Temple and Schur bounds for Fe₃ as a sulfide-bridged linear trimer

All 3 sites are Fe³⁺ (s = 5/2). H = Σ J Sᵢ·Sⱼ over 3 bonds (model values, cm⁻¹):
J = 300 on 1–3
J = 200 on 1–2
J = 180 on 2–3
Bound E(S), the lowest energy of total spin S, and find the ground state's spin.

Bounds are rounded outwards (lower ones down, upper ones up), and the terms of Schur's sum are rounded up. Errors and differences come from the printed numbers.

With S(…) summing spins, H is H₀ = 300 S₁·S₃ + 180 S(1,3)·S₂ plus V = 20 S₁·S₂. If S(1,3) has spin a, H₀ has Kambe's levels ε = 60 a(a+1) + 90 S(S+1) − 3412.5. Also 20 S₁·S₂ ≥ −20×(5/2)×(5/2 + 1) = −175.

By Weyl, a sector's nth level is at least its nth ε − 175; ρ is this bound for n = 2. Its first Kambe state has ⟨H⟩ = η ≥ E, where each bond of V adds J × projection factors × the dot product of the groups it joins. V's squared elements w to other states follow from 6j symbols, and only nonzero ones are listed. Temple gives E ≥ η − Σw/(ρ − η) if η < ρ. The Schur complement gives E ≥ L if L < ρ and Σ w/(ε − 175 − L) ≤ η − L.

S = 3/2, 4 multiplets: a = 1 at ε = −2955, 2 at −2715, 3 at −2355, 4 at −1875.
  η = −2955 + 20×(1/2)×(−7/2) = −2990, and ρ = −2890.
  To a = 2 at −2715: w = 20²×42/5 = 3360
  Temple: E ≥ −2990 − 3360/100 ≥ −3023.6.
  Schur: L = −3016.6 works, as 3360/126.6 ≤ 26.55 ≤ 26.6.

S = 1/2, 2 multiplets: a = 2 at ε = −2985, 3 at −2625.
  η = −2985 + 20×(1/2)×(−7) = −3055, and ρ = −2800.
  To a = 3 at −2625: w = 20²×27/16 = 675
  Temple: E ≥ −3055 − 675/255 ≥ −3057.7.
  Schur: L = −3057.7 works, as 675/257.7 ≤ 2.62 ≤ 2.7.

Diagonalization certifies −3004.5951 ≤ E(3/2) ≤ −3004.5950. Errors from that upper end, relative to η − E ≈ −2990 + 3004.595 = 14.595, with Schur and Ritz keeping the lowest Kambe states exactly:
  Weyl: ≥ −3130 (859%)
  Temple: ≥ −3023.6 (130%)
  1 state: ≥ −3016.6 (82%), ≤ −2990 (100%)
  2 states: ≥ −3004.645 (0.34%), ≤ −3004.33 (1.8%)
  3 states: ≥ −3004.5952 (<0.01%), ≤ −3004.5945 (<0.01%)

For other spins Weyl gives E(5/2) ≥ −2800 from a = 0, E(7/2) ≥ −2050 from a = 1, E(9/2) ≥ −1000 from a = 2, and no less for the rest. So S = 1/2 is lowest, by between −3004.5951 + 3055 = 50.4049 and −3004.595 + 3057.7 = 53.105 cm⁻¹.